The order of the low levels of CH₂⁶⁺ (line, R = 0.6 bohr)

Two electrons move in the continuum around fixed nuclei: C, H(1) and H(2) lie on a line in that order, with spacing R, where R = 0.6. In atomic units Ĥ = h₁ + h₂ + 1/r₁₂, with h = −∇²/2 − 6/r_C − 1/r_H(1) − 1/r_H(2). Energies omit the nuclear repulsion, 1/0.6 + 6/0.6 + 6/1.2 ≈ 16.667. The point group is C∞v, of whose rotations about the z axis only multiples of 45° are used to sort the states. Levels are numbered 1¹Σ⁺, 2¹Σ⁺, … in each sector. How much of their order can be proved?

Bounds are rounded outwards (lower ones down, upper ones up). Gaps come from the printed numbers.

The states of h below −1.58 are counted by the eigenvalues above 1 of its Birman–Schwinger kernel. Expanding that in 1950 Sturmians, with a bound on the rest, shows that eigenvalue number 31 is at most 0.936, so there are only 30: 10×σ + 6×π + 3×δ + φ. Gaussian orbitals |i⟩ approximate those, and 6×σ + 3×π + δ more allow for correlation. Bounds on their residuals prove h ≥ Σ eᵢ|i⟩⟨i| − 1.58(1 − P), where P projects on all 44. These are the main ones used below, with their radius about the centre of charge, their mean inverse distance from each kind of centre (which shows where they sit) and their e:

orbital | √⟨r²⟩ | ⟨1/r_C⟩ | ⟨1/r_H(1)⟩ | ⟨1/r_H(2)⟩ | e
1σ | 0.359 | 5.99 | 1.70 | 0.84 | −20.521
2σ | 0.739 | 1.66 | 2.39 | 1.51 | −7.931
1π | 0.841 | 1.61 | 1.26 | 0.81 | −6.469
3σ | 1.07 | 1.59 | 0.92 | 0.61 | −5.974
4σ | 1.3 | 1.02 | 1.14 | 1.55 | −4.154
2π | 1.5 | 0.85 | 0.90 | 0.86 | −3.549
5σ | 1.7 | 0.80 | 0.96 | 0.72 | −3.491
1δ | 1.5 | 0.79 | 0.75 | 0.62 | −3.260
3π | 1.9 | 0.76 | 0.66 | 0.51 | −3.082
6σ | 2.2 | 0.74 | 0.53 | 0.40 | −2.881

Without repulsion a configuration has its bare energy, the sum of its e. A state with an electron outside P is only known to lie above −20.521 − 1.58 = −22.101, a ceiling on every bound from these orbitals. Bazley's projection restores part of the repulsion: by Cauchy–Schwarz, 1/r₁₂ is at least the operator that is (Q r₁₂ Q)⁻¹ on a set Q of configurations and 0 elsewhere, so that replacement lowers every level. Here Q holds all 1936 products, and the true Ĥ in the same space gives upper bounds (47 s). Each gap is relative to the level's distance below the one-electron ion at −20.518.

level | leading configuration (uncertified) | its bare energy | lower | upper | gap
1¹Σ⁺ | (1σ)² 99% | −20.521 − 20.521 = −41.042 | −37.690 | −37.438 | 1.5%
1³Σ⁺ | 1σ 2σ 98% | −20.521 − 7.931 = −28.452 | −27.138 | −27.122 | 0.24%
2¹Σ⁺ | 1σ 2σ 97% | −20.521 − 7.931 = −28.452 | −26.946 | −26.888 | 0.91%
1³Π | 1σ 1π 98% | −20.521 − 6.469 = −26.990 | −25.629 | −25.610 | 0.37%
1¹Π | 1σ 1π 96% | −20.521 − 6.469 = −26.990 | −25.490 | −25.444 | 0.93%
2³Σ⁺ | 1σ 3σ 98% | −20.521 − 5.974 = −26.495 | −25.290 | −25.276 | 0.29%
3¹Σ⁺ | 1σ 3σ 96% | −20.521 − 5.974 = −26.495 | −25.126 | −25.079 | 1.0%
3³Σ⁺ | 1σ 4σ 96% | −20.521 − 4.154 = −24.675 | −23.807 | −23.785 | 0.67%
4¹Σ⁺ | 1σ 4σ 94% | −20.521 − 4.154 = −24.675 | −23.733 | −23.688 | 1.4%
4³Σ⁺ | 1σ 5σ 96% | −20.521 − 3.491 = −24.012 | −23.297 | −23.277 | 0.72%
2³Π | 1σ 2π 96% | −20.521 − 3.549 = −24.070 | −23.291 | −23.268 | 0.84%
5¹Σ⁺ | 1σ 5σ 96% | −20.521 − 3.491 = −24.012 | −23.277 | −23.251 | 0.95%
2¹Π | 1σ 2π 95% | −20.521 − 3.549 = −24.070 | −23.275 | −23.246 | 1.1%
1³Δ | 1σ 1δ 97% | −20.521 − 3.260 = −23.781 | −23.050 | −23.027 | 0.92%
1¹Δ | 1σ 1δ 97% | −20.521 − 3.260 = −23.781 | −23.048 | −23.024 | 0.96%
3³Π | 1σ 3π 95% | −20.521 − 3.082 = −23.603 | −22.928 | −22.912 | 0.67%
3¹Π | 1σ 3π 92% | −20.521 − 3.082 = −23.603 | −22.896 | −22.870 | 1.1%
5³Σ⁺ | 1σ 6σ 95% | −20.521 − 2.881 = −23.402 | −22.786 | −22.771 | 0.67%

The same calculation puts every other level at −22.743 or above, so exactly 5·1 + 4·2 + 5·3 + 4·6 = 52 states lie lower, counting each level's spin and spatial degeneracy. The proved order is 1¹Σ⁺ < 1³Σ⁺ < 2¹Σ⁺ < 1³Π < 1¹Π < 2³Σ⁺ < 3¹Σ⁺ < 3³Σ⁺ < 4¹Σ⁺ < {4³Σ⁺, 2³Π, 5¹Σ⁺, 2¹Π} < {1³Δ, 1¹Δ} < 3³Π < 3¹Π < 5³Σ⁺, with chains of overlapping enclosures in braces. Within braces, 4³Σ⁺ lies below 2¹Π. Repulsion puts 4³Σ⁺ below 2¹Π, although 1σ 5σ starts 0.058 above 1σ 2π.

Separate Temple–Lehmann bounds with correlated Gaussians narrow 1¹Σ⁺ to [−37.4475112, −37.4474867], 1³Σ⁺ to [−27.124191, −27.123778], 2¹Σ⁺ to [−26.89358, −26.89304], 1³Π to [−25.613106, −25.612508] and 3¹Σ⁺ to [−25.08366, −25.08277].

Where one configuration makes up at least half of both a triplet and a singlet of the same symmetry, the best of these enclosures test Hund's rule. The means are those of the pure configuration in each spin:

configuration | levels | ⟨r₁₂⟩ | ⟨1/r₁₂⟩ | singlet − triplet | lower level
1σ 2σ | 1³Σ⁺, 2¹Σ⁺ | 0.860, 0.814 | 1.38, 1.67 | [0.230198, 0.231151] | triplet
1σ 1π | 1³Π, 1¹Π | 0.836, 0.786 | 1.44, 1.68 | [0.122508, 0.169106] | triplet
1σ 3σ | 2³Σ⁺, 3¹Σ⁺ | 0.947, 0.921 | 1.26, 1.52 | [0.19234, 0.20723] | triplet
1σ 4σ | 3³Σ⁺, 4¹Σ⁺ | 1.38, 1.37 | 0.916, 1.02 | [0.052, 0.119] | triplet
1σ 5σ | 4³Σ⁺, 5¹Σ⁺ | 1.60, 1.60 | 0.760, 0.795 | [0.000, 0.046] | undecided
1σ 2π | 2³Π, 2¹Π | 1.44, 1.44 | 0.834, 0.862 | [−0.007, 0.045] | undecided
1σ 1δ | 1³Δ, 1¹Δ | 1.48, 1.48 | 0.789, 0.795 | [−0.021, 0.026] | undecided
1σ 3π | 3³Π, 3¹Π | 1.77, 1.76 | 0.720, 0.775 | [0.016, 0.058] | triplet